Ground-state phase diagram of the 4-state Potts model on the checkerboard lattice

The infinite checkerboard lattice consists of the integer points (x, y) with x + y odd, with metric R² = x² + y². Only symmetries that also keep the grid of points with x and y both even count. Each site has one of 4 colours s, and H = Σ J δ(sᵢ, sⱼ), counting each pair once, with couplings labelled by symmetry class.

class | R² | example | pairs per site
1 | 2 | (1,0) to (0,1) | 2
2 | 4 | (−1,0) to (1,0) | 1
2′ | 4 | (0,1) to (2,1) | 1

Bound the ground-state energy per site, E₀, for all real J₁, J₂ and J₂′.

With spatial averages P = ⟨δ(sᵢ, sⱼ)⟩, the energy per site is E = 2J₁P₁ + J₂P₂ + J₂′P₂′. An inequality that holds in every state of a small cluster can be averaged over all the cluster's symmetry images. That makes it a linear constraint on these moments in any configuration, periodic or not. Below, a, b, c, … are the values on a cluster's sites, in order, and brackets give the classes of their pairs.

On the right triangle a (1,0), b (0,1), c (2,1) [ab, ac in class 1; bc in 2′], weights −1, 1, 1 give ⟨Σ N²⟩ = 3 − 4P₁ + 2P₂′ ≥ 1, or L₁ = 1 − 2P₁ + P₂′ ≥ 0. Here N is the total weight of the sites of one colour, and 4 integers with a given sum have the least Σ N² when as equal as possible.
On the right triangle a (−1,0), b (1,0), c (0,1) [ac, bc in 1; ab in 2], weights 1, 1, −1 give ⟨Σ N²⟩ = 3 − 4P₁ + 2P₂ ≥ 1, or L₂ = 1 − 2P₁ + P₂ ≥ 0.

These, with the obvious P₁ ≥ 0, P₂ ≥ 0, 1 − P₂ ≥ 0, P₂′ ≥ 0 and 1 − P₂′ ≥ 0, enclose a polytope with 8 vertices. As E is linear, its least value at a vertex bounds E₀ from below.

vertex | k with Lₖ = 0 | P₁ | P₂ | P₂′ | E
I | 1, 2 | 1 | 1 | 1 | 2J₁ + J₂ + J₂′
II | – | 0 | 1 | 1 | J₂ + J₂′
III | 1, 2 | 1/2 | 0 | 0 | J₁
IV | – | 0 | 0 | 0 | 0
V | 1 | 1/2 | 1 | 0 | J₁ + J₂
VI | 2 | 1/2 | 0 | 1 | J₁ + J₂′
VII | – | 0 | 1 | 0 | J₂
VIII | – | 0 | 0 | 1 | J₂′

Periodic structures realize these:
I: colour 1 everywhere.
II: colour 1 where x ≡ 1 mod 2; otherwise colour 2 (2-site cell).
III: colour 1 where x − y ≡ 1 mod 4; otherwise colour 2 (4-site √2×√2 cell).
IV: colour 1 at (0,1); colour 2 at (1,0); colour 3 at (1,2); otherwise colour 4, with periods (2,2), (2,−2) (4-site √2×√2 cell).
V: colour 1 at (1,0), (3,0), (0,1), (0,3); otherwise colour 2, with periods (4,0), (0,4) (8-site 2×2 cell).
VI: colour 1 at (1,0), (0,1), (2,1), (1,2); otherwise colour 2, with periods (4,0), (0,4) (8-site 2×2 cell).
VII: colour 1 at (1,0), (3,0); colour 2 at (1,2), (3,2); colour 3 at (0,1), (0,3); otherwise colour 4, with periods (4,0), (0,4) (8-site 2×2 cell).
VIII: colour 1 at (1,0), (1,2); colour 2 at (3,0), (3,2); colour 3 at (0,1), (2,1); otherwise colour 4, with periods (4,0), (0,4) (8-site 2×2 cell).

As all 8 are realized, the bound is always exact. A realized vertex is a ground state wherever no adjacent vertex (in brackets) is lower, for example:
II: J₁ ≥ 0 (I), J₂′ ≤ 0 (VII), J₂ ≤ 0 (VIII).
III: J₁ + J₂ + J₂′ ≥ 0 (I), J₁ ≤ 0 (IV), J₂ ≥ 0 (V), J₂′ ≥ 0 (VI).
IV: J₁ ≥ 0 (III), J₂ ≥ 0 (VII), J₂′ ≥ 0 (VIII).
V: J₁ + J₂′ ≥ 0 (I), J₂ ≤ 0 (III), J₁ ≤ 0 (VII).
VI: J₁ + J₂ ≥ 0 (I), J₂′ ≤ 0 (III), J₁ ≤ 0 (VIII).
VII: J₂′ ≥ 0 (II), J₂ ≤ 0 (IV), J₁ ≥ 0 (V).
VIII: J₂ ≥ 0 (II), J₂′ ≤ 0 (IV), J₁ ≥ 0 (VI).

The last table starts from the box in which each moment has its own range, and admits the Lₖ by cluster size. It counts the region's vertices and those that a structure realizes. The searches whose results were kept took under 0.01 s, with candidate clusters and inequalities already listed.

inequalities | vertices | realized | relative volume
none | 8 | 5 | 1.50
up to 3 sites | 8 | 8 | 1.00